Is there a bond in the 1sσ state of NH⁷⁺?

An electron in ℝ³ has H = −½Δ − 7/r_A − 1/r_B in atomic units, with A and B fixed R apart. In ξ = (r_A+r_B)/R and η = (r_B−r_A)/R, the level that becomes 1s in the united atom, 1sσ, has axial angular momentum m = 0, no node in ξ and no node in η. With its energy E(R), does W = E + 7/R have a well, or dip under its limit at infinite R?

Bounds are rounded outwards (lower ones down, upper ones up), with R²E rounded down, distances after "good to" up and chords' coefficients to the nearest. The percentage and the limit on t come from the printed numbers, and are rounded down.

At large R, 1sσ becomes A's n = 1 parabolic state with n₁ = 0, n₂ = 0, at −49/2. There W ≈ −49/2 + 6/R (uncertified), which repels at long range through the charges 1 and 6 of the fragments.

With E = −2p²/R², 2r_Ar_B(H−E) is the sum of X = −∂(ξ²−1)∂ + p²(ξ²−1) − 8Rξ on ξ > 1 and Y = −∂(1−η²)∂ + p²(1−η²) − 6Rη on |η| < 1. X's lowest eigenvalue α and Y's lowest β grow with p and cancel at the level, so 1sσ lies above a trial energy exactly when α + β > 0 there. On Laguerre and Legendre series, X and Y are diagonal plus a sum of squares. Dropping the squares beyond a cut gives exact floors under α and β, and zeroing the coefficients beyond it gives ceilings. At R = 3, cuts at N Laguerre and L Legendre terms give:
N | L | W ≥ | W ≤ | above −49/2?
2 | 2 | −87.15 | −6.96 | undecided
2 | 4 | −63.53 | −15.34 | undecided
2 | 6 | −36.04 | −20.57 | undecided
2 | 8 | −24.00 | −22.24 | yes
2 | 10 | −22.60 | −22.48 | yes
2 | 12 | −22.51 | −22.49 | yes

By the virial theorem the product RE falls as R grows, with slope −⟨−½Δ⟩. So a floor under E at R keeps W ≥ −49/2 inwards as far as (RE + 7)/(−49/2). From R = 3:
E(3) ≥ −24.9, so RW ≥ 3×(−24.9) + 7 = −67.7, good to 2.77.
E(2.77) ≥ −24.9, so RW ≥ 2.77×(−24.9) + 7 = −61.973, good to 2.53.
E(2.53) ≥ −24.9, so RW ≥ 2.53×(−24.9) + 7 = −55.997, good to 2.29.
E(2.29) ≥ −25, so RW ≥ 2.29×(−25) + 7 = −50.25, good to 2.06.
E(2.06) ≥ −25, so RW ≥ 2.06×(−25) + 7 = −44.5, good to 1.82.
E(1.82) ≥ −25.1, so RW ≥ 1.82×(−25.1) + 7 = −38.682, good to 1.58.
E(1.58) ≥ −25.2, so RW ≥ 1.58×(−25.2) + 7 = −32.816, good to 1.34.
E(1.34) ≥ −25.3, so RW ≥ 1.34×(−25.3) + 7 = −26.902, good to 1.1.
E(1.1) ≥ −25.5, so RW ≥ 1.1×(−25.5) + 7 = −21.05, good to 0.86.
E(0.86) ≥ −25.7, so RW ≥ 0.86×(−25.7) + 7 = −15.102, good to 0.62.
E(0.62) ≥ −26.2, so RW ≥ 0.62×(−26.2) + 7 = −9.244, good to 0.38.
E(0.38) ≥ −27.2, so RW ≥ 0.38×(−27.2) + 7 = −3.336, good to 0.14.
E(0.14) ≥ −29.9, so RW ≥ 0.14×(−29.9) + 7 = 2.814, which isn't negative.
These 13 steps (0.1 s) prove W ≥ −49/2 for all R ≤ 3. They exclude neither a well above −49/2 nor one beyond 3. The 6/R alone would allow steps of 6/(49/2) ≈ 0.245; the first is 0.23, and the shortest but the last 0.23.

As the lowest level of its symmetry, 1sσ also has a concave R²E, since in lengths scaled by R it is the minimum of expectation values that are linear in R. So its chords are floors, and 5 of them (with coefficients shown rounded) do the same work:
0 to 0.2: R²E from 0 to −1.157, so W ≥ 1.215/R ≥ 6.075
0.2 to 0.5: R²E from −1.157 to −6.63, so W ≥ 2.49167/R² − 11.2433/R ≥ −12.684
0.5 to 1: R²E from −6.63 to −25.51, so W ≥ 12.25/R² − 30.76/R ≥ −19.310
1 to 2: R²E from −25.51 to −100.01, so W ≥ 48.99/R² − 67.5/R ≥ −23.251
2 to 3: R²E from −100.01 to −223.51, so W ≥ 146.99/R² − 116.5/R ≥ −23.084

At R = 3, E ≤ −24.833 lies at least 0.333 under −49/2, which is at least 14.2% of the repulsion 7/3. Multiplying both charges by t and dividing R by t multiplies E by t² and the repulsion by t³, so 1sσ would dip under its limit for t < 0.142.